Band bottom of a square array of quantum dots with plane group p4mm

A particle in the infinite continuum has H = −∇²/(4π²) + V. The cell is spanned by perpendicular vectors of length 1. With centres in fractional coordinates, V = −0.6 in a disc of radius 0.38 centred at (1/2, 1/2); and V = 0 elsewhere. Bound its least energy E₀.

Bounds are rounded outwards (lower ones down, upper ones up), and each term in a sum's upper bound is rounded up. Percentage widths come from the printed numbers.

The discs fill f = π×0.38² ≈ 0.45365 of the cell. So ⟨V⟩ ≈ −0.27219, its variance is σ² ≈ 0.08923, and −0.6 ≤ E₀ ≤ −0.2721. Wave vectors are listed in the reciprocal basis, so exp(2πi G·r) is periodic for integers G = (h, j), and |G|² = h² + j². The ground state is periodic, and every wave but the constant has kinetic energy t = |G|² ≥ 1. Temple's bound is ⟨V⟩ − σ²/(1 − 0.6 − ⟨V⟩) ≥ −0.405. Capping all those t at 1 lowers H to 1 + V minus the projector on the constant. So E is a lower bound if 1 + V − E is positive, with harmonic mean at least 1. At E = −0.3588 that mean is 1/(0.45365/0.7588 + 0.54635/1.3588) ≈ 1.00007.

The Fourier coefficients are V(G) = V f F S, where F = 2J₁(x)/x at x = 2π|G| × radius, and S is the mean of exp(−2πi G·r) over the centres. Let w sum |V(G)|² over a set of equivalent G, so that by Parseval the w total σ². Off the constant, H ≥ t − 0.6, so by the Schur complement any E below 0.4 with Σ w/(t − 0.6 − E) ≤ ⟨V⟩ − E is a lower bound. Try E = −0.3541, with F and w calculated from unrounded values:

G | count | t | x | F | S | w | w/(t − 0.2459) ≤
(1, 0) | 4 | 1 | 2.39 | 0.438 | −1 | 0.056836 | 0.07537
(1, 1) | 4 | 2 | 3.38 | 0.112 | 1 | 0.00371 | 0.00212
(2, 0) | 4 | 4 | 4.78 | −0.123 | 1 | 0.004493 | 0.00120
(2, 1) | 8 | 5 | 5.34 | −0.130 | −1 | 0.009964 | 0.00210
(2, 2) | 4 | 8 | 6.75 | −0.024 | 1 | 0.000164 | 0.00003
(3, 0) | 4 | 9 | 7.16 | 0.012 | −1 | 4.39×10⁻⁵ | 0.00001
(3, 1) | 8 | 10 | 7.55 | 0.039 | 1 | 0.000905 | 0.00010
(3, 2) | 8 | 13 | 8.61 | 0.063 | −1 | 0.00238 | 0.00019

The remaining 0.01073, or 12% of σ², has t ≥ 16 and adds at most 0.00069. The total, 0.08181, is under ⟨V⟩ − E ≥ 0.08191, so E₀ ≥ −0.3541, which beats −0.3588.

In real space, cut out a disc of radius 0.5 around each dot, with a free (Neumann) wall, which can only lower the energy. These don't overlap, and H ≥ 0 between them. At E = −0.3833 the radial solution J₀(qr) has q ≈ 2.925, no node, and u′/u ≈ −1.942 at r = 0.38. The outer solution, with decay rate 3.890 and no slope at the wall, has the lower value −1.943 there. Joined, they make a positive u with Hu ≥ Eu, so E₀ ≥ −0.3833, which is no better than −0.3541.

Now keep all waves below t = Λ, and write [g] for a function's matrix in them. Schur's bound subtracts ([V²] − [V]²)/(Λ − 0.6 − E) from [V]. Capping the kinetic energy at Λ replaces [V] by [1/(Λ + V − E)]⁻¹ − Λ + E, since a positive g is at least [1/g]⁻¹. Either way, E is a lower bound if t plus that matrix has no eigenvalue below E.

waves | Λ | Ritz (upper) | Schur | capped | width/(⟨V⟩ − E₀) | time
1 | 1 | −0.272 | −0.386 | −0.359 | 139% | 2 ms
9 | 4 | −0.3319 | −0.3382 | −0.3379 | 9.6% | 2 ms
21 | 8 | −0.3342 | −0.3360 | −0.3359 | 2.7% | 3 ms
69 | 25 | −0.33454 | −0.33492 | −0.33491 | 0.59% | 9 ms
193 | 64 | −0.334672 | −0.334750 | −0.334750 | 0.12% | 49 ms
593 | 193 | −0.334692 | −0.334708 | −0.334708 | 0.026% | 0.5 s

So −0.334708 ≤ E₀ ≤ −0.334692. From 69 waves on, the width falls about as Λ^−1.5. The Ritz state has kinetic energy 0.060, and 66% of its weight in the discs, which fill 45%.

Second-order perturbation theory has Σw/t ≈ 0.05684 + 0.00186 + 0.00112 + 0.00199 + 0.00002 + 5×10⁻⁶ + 0.00009 + 0.00018, plus at most 0.00068. Its energy, in [−0.3350, −0.3342], isn't placed on either side of E₀ by these bounds.

At other strengths:

V scaled by | ⟨V⟩ | capped, one wave | E₀ from 193 waves
−1 | 0.2722 | 0.1935 | [0.21539, 0.21548]
0.25 | −0.0680 | −0.0737 | [−0.07199, −0.07198]
1 | −0.2722 | −0.3588 | [−0.334750, −0.334672]
4 | −1.0888 | −1.9565 | [−1.81932, −1.81865]